Stability against breakup of charges (−2, −3, +4, +1) of masses (10, 5, 1, 1) in a plane

Four point charges move in a continuous plane, with H = Σ pᵢ²/2mᵢ + Σᵢ<ⱼ qᵢqⱼ/rᵢⱼ and ħ = 1. Particles 1 to 4 have charges −2, −3, +4, +1 and masses 10, 5, 1, 1. E is the bottom of the spectrum, at zero total momentum. Labels such as 13 name groups of particles. Is there a bound state, and by how much?

All bounds are rounded outwards (lower ones down, upper ones up). Percentages come from the printed numbers and, except the first trial function's, are rounded down.

By the HVZ theorem the continuum starts at the lowest breakup into two fragments. A trial energy proves binding only against lower bounds on those. A fragment with no attraction counts as 0, and a pair with attraction −g/r and ν = 1/mᵢ + 1/mⱼ has −2g²/ν. Triples are bounded below by a verified local energy (Barta) or by their pairs. Upper bounds come from Gaussians or from their own breakups. Rounded outwards:
13: g = 8, ν = 1.1, energy [−116.364, −116.363]
14: g = 2, ν = 1.1, energy [−7.273, −7.272]
23: g = 12, ν = 1.2, energy −240
24: g = 3, ν = 1.2, energy −15
123: [−280.167, −278.145], at least 15% below its pair 23
124: [−15.033, −15.000], not shown to be below its pair 24
134: [−116.578, −116.363], not shown to be below its pair 13
234: [−240.410, −240.000], not shown to be below its pair 23

The breakups are:
fragments | their charges | energy
123 + 4 | −1, +1 | [−280.167, −278.145]
14 + 23 | −1, +1 | [−247.273, −247.272]
234 + 1 | +2, −2 | [−240.410, −240.000]
13 + 24 | +2, −2 | [−131.364, −131.363]
134 + 2 | +3, −3 | [−116.578, −116.363]
124 + 3 | −4, +4 | [−15.033, −15.000]
12 + 34 | −5, +5 | 0
The lowest is 123 + 4. If the lowest breakup has oppositely charged fragments, their 1/r tail binds them. Here every breakup is of that type. So the system is bound whatever a trial function gives.

A first trial function is exp(−Σ aᵢⱼrᵢⱼ²), with a₁₃ = 6.0, a₁₄ = 2.7, a₂₃ = 160, a₂₄ = 1.1 and the rest zero. Its kinetic energy is Σaν ≈ (6.0 × 1.1 + 2.7 × 1.1 + 160 × 1.2 + 1.1 × 1.2) ≈ 202.9. Each ⟨1/r⟩ is √(2π/Ω), where Ω is the pair's resistance in a network of conductances aᵢⱼ: Ω₁₂ = 0.1523, Ω₁₃ = 0.1475, Ω₁₄ = 0.2759, Ω₂₃ = 0.006223, Ω₂₄ = 0.3401, Ω₃₄ = 0.3385. The potential energy is 6 × 6.423 − 8 × 6.527 − 2 × 4.772 − 12 × 31.78 − 3 × 4.298 + 4 × 4.308 ≈ −400.2. The total, about −197.3, is 30% short of −280.167.

Sums of such Gaussians, with every aᵢⱼ locally optimized as a random search adds terms, under a growing cap on their widths, give in ball arithmetic the upper bounds U. Margins are relative, and rounded down.
Gaussians | U | margin below −280.167 | below −278.145 (no proof) | seconds
1 | −205.1 | −26.8% | −26.3% | 0.02
3 | −256.1 | −8.60% | −7.93% | 0.06
8 | −277.0 | −1.14% | −0.412% | 0.2
20 | −279.626 | −0.194% | 0.532% | 0.6
60 | −280.460 | 0.104% | 0.832% | 1.5
200 | −280.557 | 0.139% | 0.867% | 6.3

U first passes −280.167 with 60 Gaussians. The system is bound, by at least 0.390. A separate splitting of H into triples gives E ≥ −288.28, so the binding energy is at most 10.2.

In the last trial state (⟨1/r⟩ is rounded so as to raise the energy, and ⟨r⟩ is uncertified):
pairs | qᵢqⱼ | ⟨1/r⟩ | ⟨r⟩ | ⟨r⟩ of the pair alone
12 | +6 | 16.955 | 0.0841 | –
13 | −8 | 24.615 | 0.0784 | 0.0688
14 | −2 | 4.6678 | 0.444 | 0.275
23 | −12 | 38.345 | 0.0522 | 0.0500
24 | −3 | 4.5127 | 0.449 | 0.200
34 | +4 | 4.2754 | 0.450 | –